When does the well r e^(−r) + 12r e^(−2r) first bind in the s wave? Pointwise and averaged bounds

Take H = −∇² − g v(r) (ħ = 1, mass ½) in the continuum in three dimensions, with v(r) = r e^(−r) + 12r e^(−2r). Bound states with ℓ = 0 appear at g = g₁, g₂, …. Write the radial function at zero energy as f/r, and bound g₁ by iterating from f₀ = 1. Compare the start 1 − e^(−3r), and the case of v multiplied by e^(−r).

Bounds are rounded outwards (lower ones down, upper ones up), and Temple's parameter ρ is rounded down. Errors and gaps come from the printed numbers.

Let h = Gf be the bounded solution of −h″ = v f with h(0) = 0. G has a positive kernel and eigenvalues 1/gⱼ, so g₁ lies between the extremes of f/Gf for any positive f (Collatz–Wielandt). Put fₙ₊₁ = Gfₙ.

v f₀ = r e^(−r) + 12r e^(−2r)
f₁ = 5 − (2 + r)e^(−r) − (3 + 3r)e^(−2r)
f₀/f₁ has its minimum 1/5 = 1/5 = 0.2 at r = ∞, and diverges at r = 0.
v f₁ = 5r e^(−r) + (58r − r²)e^(−2r) − (27r + 15r²)e^(−3r) − (36r + 36r²)e^(−4r)
f₂ = 5485/288 − (10 + 5r)e^(−r) − (113/8 + 14r − r²/4)e^(−2r) + (28/9 + 47r/9 + 5r²/3)e^(−3r) + (63/32 + 9r/2 + 9r²/4)e^(−4r)
f₁/f₂ has its minimum 5/(5485/288) = 288/1097 ≈ 0.26253 at r = ∞, and has its maximum, from the slopes, 4/(847/72) = 288/847 ≈ 0.34002 at r = 0. Then f₃ and f₄ are found in the same way, but not written out.

G is symmetric, so aᵢ₊ⱼ = ∫₀^∞ v fᵢ fⱼ dr depends only on i + j, and each aₖ/aₖ₊₁ is a Rayleigh quotient above g₁.
a₀ = 1 + 3 = 4
a₁ = 5 + 29/2 − 1/4 − 3 − 10/9 − 9/4 − 9/8 = 847/72 ≈ 11.76389, a₀/a₁ = 288/847 ≈ 0.3400236
a₂ = 44096053/1080000 ≈ 40.82968, a₁/a₂ = 12705000/44096053 ≈ 0.2881210
a₃ ≈ 144.3972, a₂/a₃ ≈ 0.2827595
a₄ ≈ 512.1630, a₃/a₄ ≈ 0.2819360

Temple's inequality needs a number ρ ≤ g₂. Here Tr G = ∫ r v dr = 5, so g₁ ≤ a₁/a₂ ≤ 0.2882 gives g₂ ≥ 1/(5 − 1/0.2882) ≥ 0.653. With ρ = 0.653, g₁ ≥ (ρaₖ₊₁ − aₖ)/(ρaₖ₊₂ − aₖ₊₁) if the numerator is positive, and k = 0 gives about 3.68182/14.8979. The row for fₙ gives the extremes of fₙ₋₁/fₙ, and then Temple's lower and Rayleigh's upper bound from the unrounded moments up to a₂ₙ, each pair with its relative gap.

iterate | least ratio | greatest | gap/g₁ | Temple | Rayleigh | gap/g₁
f₁ | 0.200 | none | open | 0.247 | 0.2882 | 15%
f₂ | 0.262 | 0.341 | 28% | 0.28131 | 0.28194 | 0.22%
f₃ | 0.2778 | 0.2882 | 3.7% | 0.281754 | 0.2817725 | 0.0066%
f₄ | 0.28101 | 0.28276 | 0.62% | 0.28176683 | 0.28176742 | 0.00021%

A validated node count gives 0.281767247 < g₁ < 0.281767248, and g₂ ≈ 1.585. Measured from the middle of that interval, the last step divided the least ratio's error by 5.2 and Rayleigh's by 30. Knowing g₂ ≥ 1.58 would raise Temple's bound at f₂ to 0.281757, and cut its error from 0.16% to 0.0036%.

Starting instead from f₀ = 1 − e^(−3r):
v f₀ = r e^(−r) + 12r e^(−2r) − r e^(−4r) − 12r e^(−5r)
f₁ = 19107/4000 − (2 + r)e^(−r) − (3 + 3r)e^(−2r) + (1/32 + r/16)e^(−4r) + (24/125 + 12r/25)e^(−5r)
f₀/f₁ has its minimum 1/(19107/4000) = 4000/19107 ≈ 0.20935 at r = ∞, and has its maximum, from the slopes, 3/(1383/400) = 400/461 ≈ 0.86768 at r = 0. Then f₂ is found in the same way, but not written out.
a₀ = 1 + 3 − 1/8 − 24/25 + 1/49 + 3/16 = 61209/19600 ≈ 3.122908
a₁ ≈ 10.273326, a₀/a₁ ≈ 0.3039822
a₂ ≈ 36.024708, a₁/a₂ ≈ 0.2851744
So a₁/a₂ gives g₁ ≤ 0.2852, an error of 1.2% instead of 2.3%, and f₁/f₂ lies between 0.265 and 0.315, a gap of 18% instead of 28%.

For v multiplied by e^(−r), from f₀ = 1:
v f₀ = r e^(−2r) + 12r e^(−3r)
f₁ = 41/36 − (1/4 + r/4)e^(−2r) − (8/9 + 4r/3)e^(−3r)
f₀/f₁ has its minimum 1/(41/36) = 36/41 ≈ 0.87805 at r = ∞, and diverges at r = 0.
v f₁ = 41r e^(−2r)/36 + 41r e^(−3r)/3 − (r/4 + r²/4)e^(−4r) − (35r/9 + 13r²/3)e^(−5r) − (32r/3 + 16r²)e^(−6r)
f₂ = 26094553/25920000 − (41/144 + 41r/144)e^(−2r) − (82/81 + 41r/27)e^(−3r) + (7/512 + r/32 + r²/64)e^(−4r) + (584/5625 + 331r/1125 + 13r²/75)e^(−5r) + (14/81 + 16r/27 + 4r²/9)e^(−6r)
f₁/f₂ has its minimum (41/36)/(26094553/25920000) = 29520000/26094553 ≈ 1.1313 at r = ∞, and has its maximum, from the slopes, (19/12)/(479723/432000) = 684000/479723 ≈ 1.4258 at r = 0.
a₀ = 1/4 + 4/3 = 19/12 ≈ 1.583333
a₁ = 41/144 + 41/27 − 1/64 − 1/128 − 7/45 − 26/375 − 8/27 − 4/27 = 479723/432000 ≈ 1.110470, a₀/a₁ = 684000/479723 ≈ 1.425823
a₂ ≈ 0.9079834, a₁/a₂ ≈ 1.223007
a₃ ≈ 0.7543986, a₂/a₃ ≈ 1.203586
a₄ ≈ 0.6282214, a₃/a₄ ≈ 1.200848
Tr G = 41/36 ≈ 1.1389 and g₁ ≤ a₁/a₂ ≤ 1.224 allow ρ = 3.1. Temple's quotient at f₂ is about 1.43065/1.19309, so the moments give 1.1991 ≤ g₁ ≤ 1.20085, while f₁/f₂ lies between 1.131 and 1.43. These gaps are 0.15% and 25% of the node count's g₁ ≈ 1.200.